Error bounds on the kinetic energy of fluoroacetylene

Fluoroacetylene, HCCF, is linear, in the order H–C–C′–F along z. It has C–H = 1.07 Å, C–C′ = 1.20 Å and C′–F = 1.28 Å. Ĥ is the Coulomb Hamiltonian of 10 electrons (12 more are frozen) in 9 orbitals: 1π⁴ 7σ² 2π⁴ of Hartree–Fock (RHF) in cc-pVDZ, and the span of their 4 most occupied MP2 natural virtuals. Its rounded integrals define a finite-basis problem, not the continuum one. Energies are in mEh, with totals counted from E(RHF) = −175.656 Eh. The Fock levels are 1π −755 (88% on F), 7σ −717 (54% on C), 2π −414 (52% on C), 3π 338 (49% on C′), 8σ 569 and 9σ 757. Percentages are uncertified weights of orbitals on atoms and, below, of vectors in excitations i → a of the RHF determinant (only the largest are listed).

ψ is the lowest of 1386 ¹A₁ states (in C₂v), and A is the kinetic energy, ½Σp² over the 10 active electrons (in Eh). Operators are projected on these states. Enclose ⟨A⟩ in ψ from the means E, a and standard deviations σ, Δ of Ĥ, A in trial states φ: configuration interaction truncated by excitation rank. A sharp floor under the second level may be used. Bounds are rounded outwards. Widths are taken from the printed bounds; other table entries, intermediate steps and diagnostics use unrounded values.

As an exception, ratios quoted in the text come from the printed numbers. Bounds on sin θ and the margin after ± are rounded up, and the worst-case cos θ down.

The one-electron matrix of A has the rounded eigenvalues 0.95, 1.1 (×2), 1.86 (×2), 2.43, 2.89, 3.69 (×2). Filling the unrounded ones from either end with 5 pairs gives A₋ = 13.7 ≤ A ≤ A₊ = 29.2. Shell by shell, RHF gives 4×2.955 (1π) + 2×1.283 (7σ) + 4×1.347 (2π) ≈ 19.77. The determinant's Δ² = 4×0.752² (1π → 3π) + 2×0.577² (7σ → 8σ) + 4×0.305² (2π → 3π) + 2×0.341² (7σ → 9σ) ≈ 1.88², and its σ² = 379² is 52% 2π² → 3π², 20% 7σ 2π → 3π 9σ and 9.5% 7σ² → 8σ². The second ¹A₁ level (98% 2π → 3π), rounded down, is β = 305. A verified Cholesky factorization of Ĥ − β plus a rank-one term proves that only ψ lies below it (this step needs the whole matrix, and is not timed below).

Write ψ = φ cos θ + χ sin θ, with χ ⊥ φ. Any admixture of levels above β adds to the spread of φ's energy, so (Temple, Eckart) tan θ ≤ σ/(β − E), which for CISD is 111.5/(305 + 86.0): at worst, sin θ = 0.2743 and cos θ = 0.9616. If B ⪰ 0 has mean b in φ, Cauchy–Schwarz gives ⟨B⟩ ≥ ⟨ψ|B|φ⟩²/b ≥ (b cos θ − Δ sin θ)²/b for a positive bracket (Weinhold). Here a = 19.87 and Δ = 1.874. For B = A − 13.7 the bracket is 6.17×0.9616 − 1.874×0.2743 = 5.42, so ⟨A⟩ ≥ 13.7 + 5.42²/6.17 ≈ 18.4. For B = 29.2 − A the bracket is 9.33×0.9616 − 1.874×0.2743 = 8.46, so ⟨A⟩ ≤ 29.2 − 8.46²/9.33 ≈ 21.6. Without Δ, the bound a ± (A₊ − A₋) sin θ = 19.87 ± 4.26 is 2.7 times as wide.

The same steps for each trial state, with the milliseconds taken to find it, give:
φ | dimension | ms | E | σ | a | Δ | sin θ ≤ | lower | upper
RHF | 1 | <0.1 | 0.0 | 379 | 19.77 | 1.88 | 0.780 | 14.6 | 27.2
CISD | 68 | 0.5 | −86.0 | 112 | 19.87 | 1.87 | 0.275 | 18.4 | 21.6
CISDT | 280 | 5 | −86.5 | 105 | 19.87 | 1.87 | 0.259 | 18.5 | 21.4
CISDTQ | 726 | 43 | −90.7 | 15.2 | 19.89 | 1.88 | 0.0386 | 19.73 | 20.05
CISDTQ5 | 1128 | 140 | −90.7 | 12.1 | 19.89 | 1.88 | 0.0306 | 19.76 | 20.01
CISDTQ56 | 1339 | 250 | −90.7 | 0.176 | 19.8854 | 1.88 | 0.000446 | 19.8837 | 19.8871

The RHF value, 19.77315, is first excluded by CISDTQ56, and that proves that correlation in this space raises ⟨A⟩ by 0.1105 to 0.1140 Eh. The width at CISDTQ56 is 3.0% of 0.112, the distance from RHF's 19.773 to the uncertified true 19.885.

Diagonalization (uncertified) gives E₀ = −90.73 and ⟨A⟩ = 19.88539, and locates the slack. For some of the trial states, the table compares the bound on sin θ that an exact E₀ would allow with the true value, and then shows what the error χ is made of and how much it changes ⟨A⟩:
φ | E − E₀ | Eckart's √((E − E₀)/(β − E₀)) | true sin θ | χ | unsigned cosine of χ and (A − a)φ | linear term, sin 2θ ⟨χ, Aφ⟩ | ⟨A⟩ − a
CISD | 4.7 | 0.11 | 0.046 | 83% quadruples | 0.015 | 0.0026 | 0.011
CISDT | 4.3 | 0.11 | 0.044 | 92% quadruples | 0.074 | 0.012 | 0.020
CISDTQ | 0.059 | 0.013 | 0.0039 | 65% 6-fold excitations | 0.0042 | −6.3×10⁻⁵ | 3.1×10⁻⁵
CISDTQ5 | 0.038 | 0.0099 | 0.0032 | 98% 6-fold excitations | 0.022 | 0.00027 | 0.00034

At CISDT, the bound on sin θ is 5.9 times the truth: it allows for an error only 396 above E₀, while the root-mean-square excitation is 2410. For CISDT, (A − a)φ is 89% singles and χ mainly quadruples, and taking the two as parallel overstates the linear term 14-fold.

With CISDTQ56's sin θ ≤ 0.000446, other observables are bounded too:
observable | range | RHF | a | Δ | lower | upper
spatial extent, Σr² over the 10 active electrons, about the centre of nuclear charge (in a₀²) | [53.4, 116.9] | 79.708 | 79.640 | 9.63 | 79.630 | 79.649
dipole moment μ_z, Σqz over all charges q, about the centre of nuclear charge (in D) | [−21.1, 60.2] | −0.883 | −0.869 | 5.77 | −0.874 | −0.863

Varying C–H, with new orbitals, CISDTQ56 gives:
C–H | β − E | σ | sin θ ≤ | range | a | Δ | lower | upper
1.07 Å | 396 | 0.176 | 0.000446 | [13.7, 29.2] | 19.8854 | 1.88 | 19.8837 | 19.8871
1.30 Å | 398 | 0.235 | 0.000590 | [13.3, 28.5] | 19.5182 | 1.87 | 19.5159 | 19.5204
1.40 Å | 399 | 0.264 | 0.000661 | [13.2, 28.2] | 19.4261 | 1.85 | 19.4236 | 19.4286

So ⟨A⟩ falls at each step from 1.07 Å to 1.40 Å.